The best shape of cluster for the Hubbard model on the triangular lattice at n = 7/6

Spin-½ electrons move on an infinite two-dimensional lattice. The bond vectors, in the lattice basis, are (1,0), (0,1), (1,1). Each site has six bonds.

  H = −Σ_bonds t T_ij + Σ_sites U d_i,

with T_ij = Σ_σ (c†_iσ c_jσ + h.c.), n_i = n_i↑ + n_i↓ and d_i = n_i↑ n_i↓. Here t = 1 and U = 4. There are n = 7/6 electrons per site, and e is the ground-state energy per site.

Which of these clusters of five sites gives the highest lower bound on e? Sites are named by position, so 10 is the site at (1,0).
  (a) 01 02 10 11 22
  (b) 00 01 10 12 21
  (c) 00 01 02 10 12
  (d) 00 01 02 11 22
  (e) 00 01 02 10 11
  (f) 00 01 10 11 22
  (g) 00 01 11 21 22
  (h) 00 01 02 11 12

Bounds are rounded outwards (lower ones down, upper ones up), and a tiny safety margin can shift even round values. Gaps come from the printed numbers.

Averaging a ground state over the lattice's symmetries keeps its energy and gives equivalent terms equal means. So if a cluster operator h has the same total coefficient, for each type of term, as one cell of H − μ Σ n_i, then e − (7/6)μ = ⟨h⟩, which is at least the lowest level λ of h over all sectors of particle number and Sᶻ. Each bound has its own best μ, and a cluster's means refer to a mixture of the lowest states of h with the right density. A cell has three bonds, so with the sites numbered as listed, equal weights are:
cluster | bonds | shape | weight of a bond | of a site
(a) | 12 14 34 45 | tree | 3/4 | 1/5
(b) | 12 13 24 35 | path | 3/4 | 1/5
(c) | 12 14 23 25 35 | triangle, two dangling sites | 3/5 | 1/5
(d) | 12 14 23 24 45 | triangle, two dangling sites | 3/5 | 1/5
(e) | 12 14 15 23 25 45 | two triangles, one dangling site | 1/2 | 1/5
(f) | 12 13 14 24 34 45 | two triangles, one dangling site | 1/2 | 1/5
(g) | 12 13 23 34 35 45 | two triangles | 1/2 | 1/5
(h) | 12 14 23 24 25 35 45 | three triangles | 3/7 | 1/5

Upper bounds come from trial states. Uncorrelated sites, filled at random so as to minimize just the on-site terms, have energy 2/3. A Hartree–Fock state with no appreciable local spins and about equal densities on all sites gives e ≤ −0.4304. Separate strips holding 5/6 of the bonds, in matrix-product states of bond dimension 120, give e ≤ −0.3967. A gap is the distance from a lower bound to −0.4304, relative to the energy 2/3 + 0.4304 ≈ 1.0971 gained over the uncorrelated sites.

Each bound is at its best μ. N lists the particle numbers in one optimal mixture, with uncertified probabilities.
cluster | equal weights | optimized weights | gap | N | seconds
(a) | −2.6145 | −2.1801 | 159% | 5 (0.17), 6 (0.83) | 0.3
(b) | −2.8043 | −2.6386 | 201% | 5 (0.17), 6 (0.83) | 0.2
(c) | −1.9320 | −1.4404 | 92% | 5 (0.17), 6 (0.83) | 0.3
(d) | −2.1928 | −1.4395 | 92% | 5 (0.191), 6 (0.784), 7 (0.025) | 0.3
(e) | −1.5076 | −1.2640 | 76% | 5 (0.17), 6 (0.83) | 0.3
(f) | −1.7078 | −1.2976 | 79% | 4 (0.066), 5 (0.035), 6 (0.899) | 0.4
(g) | −1.5026 | −1.3555 | 84% | 5 (0.17), 6 (0.83) | 0.2
(h) | −1.4259 | −1.1916 | 69% | 5 (0.17), 6 (0.83) | 0.2

Cluster (h) is best either way. Here a cluster with more bonds always gives the better optimized bound. Reweighting helps (d) most, by 0.7533.

The weights of (b), at μ = 3.44, round to
  h = −2.12(T_12 + T_13)/2 − 0.88(T_24 + T_35)/2 + 1.52 d_1 + 2.06(d_2 + d_3)/2 + 0.42(d_4 + d_5)/2 − 1.41 n_1 − 1.86(n_2 + n_3)/2 − 0.17(n_4 + n_5)/2.
With 0, 1, 2, … electrons the lowest levels are about 0.00, −2.72, −4.98, −5.91, −6.55, −6.652, −6.652, −6.30, −5.86, −4.55, −2.88. The proved minimum gives e ≥ −6.6521 + 3.44 × 7/6 ≥ −2.6388. A separate certificate, not shown, has less rounded coefficients, and its own minimum over all particle numbers gives −2.6386.

The weights of (e), at μ = 4.05, round to
  h = −1.1(T_12 + T_25)/2 − 0.92(T_14 + T_45)/2 − 0.84 T_15 − 0.14 T_23 + 2.52(d_1 + d_5)/2 + 0.98 d_2 + 0.5 d_4 − 2.75(n_1 + n_5)/2 − 0.83 n_2 − 0.02 n_3 − 0.45 n_4.
The levels are about 0.00, −2.72, −5.10, −5.68, −5.971, −5.989, −5.990, −5.981, −5.56, −4.84, −4.10. The proved minimum gives e ≥ −5.9905 + 4.05 × 7/6 = −1.2655. A separate certificate with less rounded coefficients gives −1.2640.

For (h), at μ = 4.11, h is the sum over rows of the coefficient times the average of the operators.
operators | equal share | mean at equal shares (uncertified) | optimized coefficient, rounded
T_ij, total −3:
  T_12, T_23 | 2/7 | 1.25 | −0.52
  T_14, T_35 | 2/7 | 0.75 | −0.71
  T_24, T_25 | 2/7 | 0.38 | −1.31
  T_45 | 1/7 | 1.20 | −0.46
d_i, total 4:
  d_1, d_3 | 2/5 | 0.31 | 0.34
  d_2 | 1/5 | 0.18 | 1.49
  d_4, d_5 | 2/5 | 0.30 | 2.17
n_i, total −4.11:
  n_1, n_3 | 2/5 | 1.23 | −0.44
  n_2 | 1/5 | 0.96 | −1.58
  n_4, n_5 | 2/5 | 1.21 | −2.09
The levels are about 0.00, −2.58, −4.80, −5.44, −5.94, −5.986, −5.987, −5.92, −5.58, −4.91, −4.22. The proved minimum gives e ≥ −5.9875 + 4.11 × 7/6 = −1.1925. A separate certificate with less rounded coefficients gives −1.1916. Equal weights let ⟨T_12⟩ exceed ⟨T_24⟩ by 0.87, and the optimum brings both to about 0.75.

The gap 0.7612 of (h) splits among the terms of H by the difference of their uncertified means:
term | coefficient per site | mean in the bound | in the best trial state | part of the gap
T_ij | −3 | 0.74968 | 0.59720 | 0.457
d_i | 4 | 0.26436 | 0.34028 | 0.304

Two shapes can share H, each adding its own λ. Pairing (h) with (a), (b), (c), (d), (e), (f) or (g) gains nothing at this precision.

Result: −1.1916 ≤ e ≤ −0.4304, a gap of 69%. The lower bound comes from the separate certificate for cluster (h).

With U set to zero, the optimized bounds become (a) −3.4157, (b) −3.9208, (c) −2.5001, (d) −2.5001, (e) −2.4202, (f) −2.4533, (g) −2.5001 and (h) −2.3639, so the lead is unchanged.